Weighted clusters for the spin-1/2 XXZ model on the pendant-spin trellis lattice, J = (−1, 0.5, −1, −0.5), Δ = −4

Spins 1/2 sit on the infinite trellis lattice with one extra site hanging from every site. Its 2D cell has four sites (A1, A2, B1, B2), and A1(1,0) is A1 shifted by (1,0) cells. Each cell's seven bonds form four symmetry classes:
class 1, J₁ = −1: A1–A1(1,0), A2–A2(1,0) (making chains)
class 2, J₂ = 0.5: A1–A2, A1–A2(1,0) (making chains)
class 3, J₃ = −1: A1–A2(0,1) (making dimers)
class 4, J₄ = −0.5: A1–B2, A2–B1 (to the pendant sites, making dimers)
H = Σ J (SˣᵢSˣⱼ + SʸᵢSʸⱼ + Δ SᶻᵢSᶻⱼ) counts each bond once, with Δ = −4 and ħ = 1. Bound the ground-state energy per site, e.

Bounds are rounded outwards (lower ones down, upper ones up). Gaps and percentages come from the printed numbers.

Let t₁, t₂, t₃, t₄ be the means of ⟨SˣSˣ + SʸSʸ⟩ over each class and z₁, z₂, z₃, z₄ those of ⟨SᶻSᶻ⟩ over each class. Then e = −0.5 t₁ + 0.25 t₂ − 0.25 t₃ − 0.25 t₄ + 2z₁ − z₂ + z₃ + z₄. One bond splits by its total Sᶻ, with levels −1.5, −0.5, 1 in classes 1 and 3; 0.25, 0.75, −0.5 in class 2; −0.75, −0.25, 0.5 in class 4. Term by term, e ≥ −(3/4) × 1.5 − (1/2) × 0.5 − (1/2) × 0.75 = −1.7500.

Any state bounds e from above. These repeat a unit along the given cell vectors, perhaps with commuting or disjoint gates on top, so that interval arithmetic can evaluate them on the infinite lattice.
optimized unit | repeated by | e ≤
eight unentangled spins | (2,0) (1,−1) | −1 + 10⁻⁶
eight spins with 14 commuting gates exp(−iθSᶻSᶻ), one a bond, in local axes | (2,0) (1,−1) | −1.0247
one 16-site cluster | (3,−1) (1,1) | −1.0207
one 16-site cluster joined by two 4-site gates | (2,0) (0,2) | −1.0241

For Anderson's cluster bound, spread one cell's total couplings, −2 for t₁, 1 for t₂, −1 for t₃, −1 for t₄, 8 for z₁, −4 for z₂, 4 for z₃ and 4 for z₄, over the matching terms in a cluster, to make an operator W. Averaged over its symmetry copies, ⟨W⟩ = 4e in the ground state, so e ≥ λ/4 for its lowest eigenvalue λ. The weights can be tuned, and other terms added with weights that cancel over equivalent places, since neither changes that average. These are five of 38 clusters tried with tuned weights, each the best trade-off of bound and simplicity in its size range, except IV, picked as a weaker contrast:
I, A1 with its six neighbours: A1, A2(0,1), B2, A2, A2(1,0), A1(1,0), A1(−1,0)
II, a class-1 bond with seven of its nine neighbours: A1, A1(1,0), A2(1,0), A2(0,1), A2(1,1), B2, B2(1,0), A1(−1,0), A1(2,0)
III, a class-3 bond with its ten neighbours: A1, A2(0,1), B2, B1(0,1), A1(1,0), A1(−1,0), A2(1,1), A2(−1,1), A2, A1(0,1), A2(1,0), A1(−1,1)
IV, a square with six of its 14 neighbours and two further sites: A1, A1(1,0), A2(1,1), A2(0,1), A1(0,1), A2(1,0), B1(1,0), B2(0,1), A2, A1(1,1), A1(−1,1), A2(2,0)
V, A1 with its six neighbours and seven further sites: A1, A2(0,1), B2, B1(0,1), A2, A2(1,0), A1(1,0), A1(−1,0), A2(1,1), A2(−1,1), A1(0,1), A1(−1,1), B1, B1(1,0)

The table has certified lower bounds on e, with the number of free weights in brackets. The gap is from a row's best bound to the best trial state's energy, relative to that energy's magnitude, 1.0247.
cluster | sites | bonds by class | equal weights | tuned weights | added pair terms | added four-site terms | gap | seconds
I | 7 | 3+4+1+1 | −1.1220 | −1.0427 (4) | none free | −1.0426 (6) | 1.7% | 0.3
II | 9 | 4+2+2+2 | −1.0455 | −1.0290 (4) | −1.0285 (8) | not run | 0.37% | 0.6
III | 12 | 6+8+3+2 | −1.1250 | −1.0274 (6) | −1.0272 (8) | not run | 0.24% | 2
IV | 12 | 6+8+2+2 | −1.0932 | −1.0887 (4) | −1.0887 (8) | not run | 6.2% | 1
V | 14 | 6+8+3+4 | −1.0988 | −1.0274 (18) | −1.0272 (50) | not run | 0.24% | 33
On III, tuned weights close 97% of the gap from −1.1250 and added pair terms 0.20%. The 9 sites of II beat the 12 of IV by 0.0602.

Number the sites of II from 1 to 9. Each row's terms share its weight evenly.
for | terms | equal weight | mean in a ground state of that W | tuned weight
t₁ | 1–2 | −0.5 | 0.043 | −0.5
t₁ | 1–8, 2–9 | −1 | 0.093 | −1.3
t₁ | 4–5 | −0.5 | 0.130 | −0.2
t₂ | 1–3, 2–3 | 1 | −0.028 | 1
t₃ | 1–4, 2–5 | −1 | 0.064 | −1
t₄ | 1–6, 2–7 | −1 | 0.093 | −1
z₁ | 1–2 | 2 | −0.226 | 9.1
z₁ | 1–8, 2–9 | 4 | −0.241 | 0.5
z₁ | 4–5 | 2 | −0.245 | −1.6
z₂ | 1–3, 2–3 | −4 | 0.006 | −4
z₃ | 1–4, 2–5 | 4 | −0.231 | 4
z₄ | 1–6, 2–7 | 4 | −0.241 | 4
Equal weights let t₁ be 0.043 on 1–2 but 0.130 on the equivalent 4–5. Tuning gives these two terms the weights −0.50 and −0.20, and both means become 0.057 in a mixture of the tuned W's lowest states. For total Sᶻ = 1/2, 3/2, 5/2, 7/2, 9/2, W's lowest levels are −4.1161, −3.9864, −3.8053, −2.9822, 3.0000. With these rounded weights, interval Cholesky factorization proves W ≥ −4.1162, so e ≥ −1.0291. The table's −1.0290 comes from a separate certificate, with the weights tuned to seven decimals.

That optimum still tells apart operators that the lattice makes equivalent. Added terms equalize the set below, the best of up to four tried, using one of the four further free weights.
added terms | mean beforehand | weight
Sᶻ₁Sᶻ₇, Sᶻ₂Sᶻ₆ | 0.242 | −3.3
Sᶻ₆Sᶻ₈, Sᶻ₇Sᶻ₉ | 0.243 | 3.3
The twelve earlier weights are now −0.8, −1, −0.2, 1, −1, −1, 5.8, 3.8, −1.6, −4, 4, 4. With this rounding, W ≥ −4.1150, so e ≥ −1.0288, a gain of 0.0003. The table's −1.0285 comes from a separate certificate, with all eight free weights tuned to seven decimals.

The best lower bound is the table's entry for III with added pair terms, whose certificate isn't printed. So −1.0272 ≤ e ≤ −1.0247, which is 0.0247 to 0.0272 below the unentangled state's −1. Diagonalizing 16 sites with periods (3,−1) (1,1) gives an uncertified −1.0244, which the upper bound rules out for the infinite lattice.
uncertified mean | optimum of cluster III | best trial state | difference × coefficient in e
t₁ | 0.0555 | 0.0486 | 0.0035
t₂ | −0.0121 | −0.0091 | 0.0008
t₃ | 0.0538 | 0.0481 | 0.0014
t₄ | 0.0479 | 0.0408 | 0.0018
z₁ | −0.2415 | −0.2433 | −0.0036
z₂ | 0.0014 | −0.0001 | 0.0015
z₃ | −0.2415 | −0.2432 | −0.0017
z₄ | −0.2450 | −0.2462 | −0.0012
The last column adds up to 0.0025, which is cluster III's gap.

Retuning cluster III, without added terms, at other values of Δ gives these bounds, beside some of its uncertified means:
Δ | e ≥ | z₁ | z₂ | z₃ | z₄
−7 | −1.7653 | −0.25 | 0.001 | −0.25 | −0.25
−6 | −1.5179 | −0.25 | 0.001 | −0.25 | −0.25
−5 | −1.2716 | −0.24 | 0.001 | −0.24 | −0.25
−3 | −0.7877 | −0.23 | 0.002 | −0.23 | −0.24
−2 | −0.5626 | −0.20 | 0.004 | −0.20 | −0.21
0 | −0.3517 | −0.04 | −0.02 | −0.04 | −0.04
Used as a trial state at another Δ, the original ground state has energy e + (−0.5 z₁ + 0.25 z₂ − 0.25 z₃ − 0.25 z₄)(Δ + 4), which can't be below that row's bound. Since e ≤ −1.0247, Δ = −3 gives −0.5 z₁ + 0.25 z₂ − 0.25 z₃ − 0.25 z₄ ≥ (−0.7877 + 1.0247)/1 ≥ 0.237 and Δ = −6 gives −0.5 z₁ + 0.25 z₂ − 0.25 z₃ − 0.25 z₄ ≤ (−1.5179 + 1.0247)/(−2) ≤ 0.247.